Band bottom of a hexagonal array of quantum dots with space group P6mm

A particle in the infinite continuum has H = −∇²/(4π²) + V. The cell is spanned by two unit vectors 120° apart and a perpendicular one of length 0.8. With centres in fractional coordinates, V = −1.5 in balls of radius 0.16 centred at (0, 1/3, 0.55), (0, 2/3, 0.55), (1/3, 0, 0.55), (1/3, 1/3, 0.55), (2/3, 0, 0.55) and (2/3, 2/3, 0.55); V = −2.5 in balls of radius 0.12 centred at (1/3, 2/3, 1/4) and (2/3, 1/3, 1/4); and V = 0 elsewhere. Bound its least energy E₀.

Bounds are rounded outwards (lower ones down, upper ones up), and each term in a sum's upper bound is rounded up. Percentage widths come from the printed numbers.

The balls fill f = 6×(4π/3)×0.16³/(0.8×√3/2) ≈ 0.14859 and 2×(4π/3)×0.12³/(0.8×√3/2) ≈ 0.020895 of the cell. So ⟨V⟩ ≈ −0.27512, its variance is σ² ≈ 0.3892, and −2.5 ≤ E₀ ≤ −0.2751. Wave vectors are listed in the reciprocal basis, so exp(2πi G·r) is periodic for integers G = (h, j, l), and |G|² = (4/3)[h² + hj + j² + 1.171875l²]. The ground state is periodic, and every wave but the constant has kinetic energy t = |G|² ≥ 4/3. Temple's bound fails, since 4/3 − 2.5 doesn't exceed ⟨V⟩. Capping all those t at 4/3 lowers H to 4/3 + V minus 4/3 times the projector on the constant. So E is a lower bound if 4/3 + V − E is positive, with harmonic mean at least 4/3. At E = −1.2391 that mean is 1/(0.14859/(4/3 − 0.2609) + 0.020895/(4/3 − 1.2609) + 0.830515/(4/3 + 1.2391)) ≈ 1.33355.

The Fourier coefficients are V(G) = Σ V f F S, where F = 3(sin x − x cos x)/x³ at x = 2π|G| × radius, and S is the mean of exp(−2πi G·r) over the centres. Let w sum |V(G)|² over a set of equivalent G, so that by Parseval the w total σ². Off the constant, H ≥ t − 2.5, so by the Schur complement any E below −7/6 with Σ w/(t − 2.5 − E) ≤ ⟨V⟩ − E is a lower bound. Try E = −1.173, with F and w calculated from unrounded values:

G | count | t | x | F | S | w | w/(t − 1.327) ≤
(1, 0, 0) | 6 | 4/3 | 1.16, 0.87 | 0.872, 0.926 | 0, −0.5 | 0.0035115 | 0.55445
(0, 0, 1) | 2 | 1.5625 | 1.26, 0.94 | 0.851, 0.914 | −0.951 + 0.309i, −i | 0.065274 | 0.27718
(1, 0, 1) | 12 | 139/48 | 1.71, 1.28 | 0.736, 0.845 | 0, 0.5i | 0.00584 | 0.00373
(1, 1, 0) | 6 | 4 | 2.01, 1.51 | 0.650, 0.790 | −0.5, 1 | 0.00582 | 0.00218
(2, 0, 0) | 6 | 16/3 | 2.32, 1.74 | 0.555, 0.728 | 0, −0.5 | 0.00217 | 0.00055
(1, 1, 1) | 12 | 5.5625 | 2.37, 1.78 | 0.540, 0.717 | 0.476 − 0.155i, −i | 0.07697 | 0.01818
(0, 0, 2) | 2 | 6.25 | 2.51, 1.88 | 0.495, 0.687 | 0.809 − 0.588i, −1 | 0.01413 | 0.00288
(2, 0, 1) | 12 | 331/48 | 2.64, 1.98 | 0.456, 0.659 | 0, 0.5i | 0.00356 | 0.00064

The remaining 0.21192, or 54% of σ², has t ≥ 91/12 and adds at most 0.03388. The total, 0.89367, is under ⟨V⟩ − E ≥ 0.89788, so E₀ ≥ −1.173, which beats −1.2391.

Now keep all waves below t = Λ, and write [g] for a function's matrix in them. Schur's bound subtracts ([V²] − [V]²)/(Λ − 2.5 − E) from [V]. Capping the kinetic energy at Λ replaces [V] by [1/(Λ + V − E)]⁻¹ − Λ + E, since a positive g is at least [1/g]⁻¹. Either way, E is a lower bound if t plus that matrix has no eigenvalue below E.

waves | Λ | Ritz (upper) | Schur | capped | width/(⟨V⟩ − E₀) | time
1 | 4/3 | −0.27 | −1.49 | −1.24 | 1108% | 5 ms
21 | 4 | −0.32 | −0.54 | −0.46 | 160% | 6 ms
47 | 6.90 | −0.345 | −0.412 | −0.397 | 59% | 10 ms
149 | 14.1 | −0.359 | −0.374 | −0.373 | 16% | 57 ms
393 | 26.9 | −0.3616 | −0.3672 | −0.3669 | 6.1% | 0.7 s
977 | 148/3 | −0.3627 | −0.3649 | −0.3648 | 2.4% | 11 s

So −0.3648 ≤ E₀ ≤ −0.3627. The table's percentages take ⟨V⟩ − E₀ as 0.08758. From 149 waves on, the width falls about as Λ^−1.5. The Ritz state has kinetic energy 0.098, and 25% and 3.2% of its weight in the two sets of balls, which fill 15% and 2.1%.

Second-order perturbation theory has Σw/t ≈ 0.00263 + 0.04178 + 0.00202 + 0.00146 + 0.00041 + 0.01384 + 0.00226 + 0.00052, plus at most 0.02795. Its energy, in [−0.3680, −0.3400], isn't placed on either side of E₀ by these bounds.

At other strengths:

V scaled by | ⟨V⟩ | capped, one wave | E₀ from 393 waves
−1 | 0.2751 | 0.1286 | [0.2101, 0.2126]
0.25 | −0.0688 | −0.0925 | [−0.07389, −0.07364]
1 | −0.2751 | −1.2391 | [−0.3669, −0.3616]
4 | −1.1005 | −8.6999 | [−2.87, −2.68]